Band bottom of a hexagonal array of quantum dots with plane group p3m1

A particle in the infinite continuum has H = −∇²/(4π²) + V. The cell is spanned by two unit vectors 120° apart. With centres in fractional coordinates, V = −2 in a disc of radius 0.11 centred at (1/3, 2/3); V = −1 in a disc of radius 0.22 centred at (0, 0); and V = 0 elsewhere. Bound its least energy E₀.

Bounds are rounded outwards (lower ones down, upper ones up), and each term in a sum's upper bound is rounded up. Percentage widths come from the printed numbers.

The discs fill f = π×0.11²/(√3/2) ≈ 0.04389 and π×0.22²/(√3/2) ≈ 0.17558 of the cell. So ⟨V⟩ ≈ −0.26336, its variance is σ² ≈ 0.2818, and −2 ≤ E₀ ≤ −0.263. Wave vectors are listed in the reciprocal basis, so exp(2πi G·r) is periodic for integers G = (h, j), and |G|² = (4/3)[h² + hj + j²]. The ground state is periodic, and every wave but the constant has kinetic energy t = |G|² ≥ 4/3. Temple's bound fails, since 4/3 − 2 doesn't exceed ⟨V⟩. Capping all those t at 4/3 lowers H to 4/3 + V minus 4/3 times the projector on the constant. So E is a lower bound if 4/3 + V − E is positive, with harmonic mean at least 4/3. At E = −0.848 that mean is 1/(0.04389/(4/3 − 1.152) + 0.17558/(4/3 − 0.152) + 0.78053/(4/3 + 0.848)) ≈ 1.3360.

The Fourier coefficients are V(G) = Σ V f F S, where F = 2J₁(x)/x at x = 2π|G| × radius, and S is the mean of exp(−2πi G·r) over the centres. Let w sum |V(G)|² over a set of equivalent G, so that by Parseval the w total σ². Off the constant, H ≥ t − 2, so by the Schur complement any E below −2/3 with Σ w/(t − 2 − E) ≤ ⟨V⟩ − E is a lower bound. Try E = −0.811, with F and w calculated from unrounded values:

G | count | t | x | F | S | w | w/(t − 1.189) ≤
(1, 0) | 6 | 4/3 | 0.80, 1.60 | 0.922, 0.714 | −0.5 − 0.866i, 1 | 0.07266 | 0.5035
(1, 1) | 6 | 4 | 1.38, 2.76 | 0.779, 0.305 | 1, 1 | 0.08921 | 0.0318
(2, 0) | 6 | 16/3 | 1.60, 3.19 | 0.714, 0.166 | −0.5 + 0.866i, 1 | 0.01769 | 0.0043
(2, 1) | 12 | 28/3 | 2.11, 4.22 | 0.537, −0.069 | −0.5 − 0.866i, 1 | 0.03535 | 0.0044
(3, 0) | 6 | 12 | 2.39, 4.79 | 0.436, −0.124 | 1, 1 | 0.00163 | 0.0002
(2, 2) | 6 | 16 | 2.76, 5.53 | 0.305, −0.123 | 1, 1 | 0.000161 | 0.0001
(3, 1) | 12 | 52/3 | 2.88, 5.75 | 0.266, −0.110 | −0.5 + 0.866i, 1 | 0.01650 | 0.0011
(4, 0) | 6 | 64/3 | 3.19, 6.38 | 0.166, −0.058 | −0.5 − 0.866i, 1 | 0.00279 | 0.0002

The remaining 0.0458, or 16% of σ², has t ≥ 76/3 and adds at most 0.0019. The total, 0.5475, is under ⟨V⟩ − E ≥ 0.5476, so E₀ ≥ −0.811, which beats −0.848.

Now keep all waves below t = Λ, and write [g] for a function's matrix in them. Schur's bound subtracts ([V²] − [V]²)/(Λ − 2 − E) from [V]. Capping the kinetic energy at Λ replaces [V] by [1/(Λ + V − E)]⁻¹ − Λ + E, since a positive g is at least [1/g]⁻¹. Either way, E is a lower bound if t plus that matrix has no eigenvalue below E.

waves | Λ | Ritz (upper) | Schur | capped | width/(⟨V⟩ − E₀) | time
1 | 4/3 | −0.26 | −1.04 | −0.85 | 580% | 4 ms
7 | 4 | −0.320 | −0.432 | −0.406 | 85% | 3 ms
19 | 28/3 | −0.356 | −0.377 | −0.374 | 18% | 4 ms
73 | 28 | −0.3644 | −0.3668 | −0.3667 | 2.3% | 14 ms
199 | 76 | −0.36491 | −0.36546 | −0.36545 | 0.53% | 0.1 s
595 | 676/3 | −0.36506 | −0.36518 | −0.36518 | 0.12% | 2.2 s

So −0.36518 ≤ E₀ ≤ −0.36506. The table's percentages take ⟨V⟩ − E₀ as 0.1017. From 73 waves on, the width falls about as Λ^−1.4. The Ritz state has kinetic energy 0.11, and 8.0% and 32% of its weight in the two sets of discs, which fill 4.4% and 18%.

Second-order perturbation theory has Σw/t ≈ 0.0545 + 0.0223 + 0.0033 + 0.0038 + 0.0001 + 1×10⁻⁵ + 0.0010 + 0.0001, plus at most 0.0019. Its energy, in [−0.351, −0.348], is provably too high.

At other strengths:

V scaled by | ⟨V⟩ | capped, one wave | E₀ from 199 waves
−1 | 0.263 | 0.143 | [0.1940, 0.1943]
0.25 | −0.066 | −0.083 | [−0.0715, −0.0714]
1 | −0.263 | −0.848 | [−0.36545, −0.36491]
4 | −1.053 | −6.739 | [−3.236, −3.205]